Gap between bands −2 and −1 in the continuum model of graphene twisted by 1.25°

Write wave vectors in the basis of two unit moiré reciprocal vectors, the second 60° anticlockwise of the first, so that G has integer entries and K = (1/3, 1/3). In one valley and in meV, layer 1 has 375 σ·p with p = k + G + K, and layer 2 has 375 σ·p with p = k + G − K. Tunnelling from 2 to 1 is T = Σ (100 σ·n) exp(iq·r), over q = (−1/3, −1/3), (2/3, −1/3), (−1/3, 2/3), where n is q's direction turned anticlockwise by 90°. Number the bands in order as …, −1, 1, …, continuing from the bare cones. Bound Δ = min E₋₁(k) − max E₋₂(k).

Bounds, including those on ‖W‖ and |k| below, are rounded outwards (lower ones down, upper ones up). Percentages and bounds on Δ come from the printed numbers.

T has two off-diagonal entries, each 100 times a sum of three phases. So W, which is all of H but the kinetic term, has ‖W‖ ≤ 3×100 = 300.

H has no lowest level, so a truncated matrix A gives no bound by itself. In the window |E| < 220, and for |k| ≤ 0.578, an omitted wave keeps a margin d = 375(|G ± K| − 0.578) − 300 − 220. If every d is positive, the omitted block of H − E has an inverse between ±1/d, even while W is being switched on. So by the Schur complement, with N states kept, bands −2 and −1 lie between levels N/2 − 1 and N/2 of A − R and the same levels of A + R, where R = Σ W|p⟩⟨p|W/d over the omitted states. A bound counts only if it falls inside the window. Where a coarse search puts the edges:

states | least d | E₋₂ at Γ, in A | certified | E₋₁ at Γ, in A | certified
24 | 375(√(7/3) − 0.578) − 520 ≈ −164 | −134.14 | no bound | −37.75 | no bound
48 | 375(√(13/3) − 0.578) − 520 ≈ 44 | −133.97 | [−134.5, −132.7] | −37.67 | [−38.3, −36.6]
108 | 375(√(25/3) − 0.578) − 520 ≈ 346 | −133.986 | [−133.987, −133.986] | −37.692 | [−37.692, −37.691]

In A, E₋₂ is too low with 24 states and too high with 48 states, and E₋₁ is too low with 24 states and too high with 48 states. Threefold rotations leave 1/3 of the zone, a polygon with corners Γ = (0, 0), M′ = (1/2, −1/2), M = (0, 1/2), K′ = (2/3, −1/3) and K = (1/3, 1/3).

k | bare cones | E₋₂ | E₋₁
Γ | −217, −217 | [−134.0, −133.9] | [−37.7, −37.6]
M′ | −108, −108 | [−160.2, −160.1] | [−16.3, −16.2]
K | −217, 0 | [−183.6, −183.5] | [−0.1, 0.1]
K′ | −217, 0 | [−183.6, −183.5] | [−0.1, 0.1]

A is affine in k. On a triangle, the top Ritz value of A + R in the centre's states up to band −2 is convex, and so greatest at a corner. Six triangles give E₋₂ ≤ −105.5:

corners | top Ritz value there
Γ, M, (1/6, 1/6) | −105.5, −140.4, −146.9
Γ, (1/3, −1/6), K | −105.5, −132.5, −149.2
Γ, M′, (1/3, −1/6) | −105.5, −140.4, −146.9
(1/6, 1/6), M, K | −143.6, −148.9, −178.3
(1/3, −1/6), M′, K′ | −143.6, −148.9, −178.3
(1/3, −1/6), K′, K | −139.1, −166.0, −139.5

For E₋₁, add to A − R a large multiple of the projector on the centre's states up to band −2. By its rank, the least eigenvalue is still at most the level that bounds E₋₁. That is concave, and so least at a corner. Six triangles give E₋₁ ≥ −63.6:

corners | least eigenvalue there
Γ, M, (1/6, 1/6) | −63.6, −34.1, −26.8
Γ, (1/3, −1/6), K | −63.6, −40.3, −42.5
Γ, M′, (1/3, −1/6) | −63.6, −34.1, −26.8
(1/6, 1/6), M, K | −29.9, −26.6, −8.9
(1/3, −1/6), M′, K′ | −29.9, −26.6, −8.9
(1/3, −1/6), K′, K | −33.0, −23.7, −47.3

Conversely, E₋₂ ≥ −133.98619 at Γ and E₋₁ ≤ −37.69153 there too, so Δ ≤ 96.29466. The slack is the distance to that, as a share of its size. Now bisect the worst cell repeatedly, each half keeping its parent's bound if that is better.

triangles | max E₋₂ ≤ | min E₋₁ ≥ | Δ ≥ | slack | time
6 + 6 | −105.5 | −63.6 | 41.9 | 56% | 0.2 s
24 + 24 | −132.6 | −40.3 | 92.3 | 4.1% | 0.8 s
100 + 100 | −133.98604 | −37.69160 | 96.29444 | 0.00023% | 3.4 s

So 96.29444 ≤ Δ ≤ 96.29466 meV. Discarding the cells whose bounds rule them out puts the maximum within 0.0023 of Γ and the minimum within 0.002 of Γ, up to symmetry.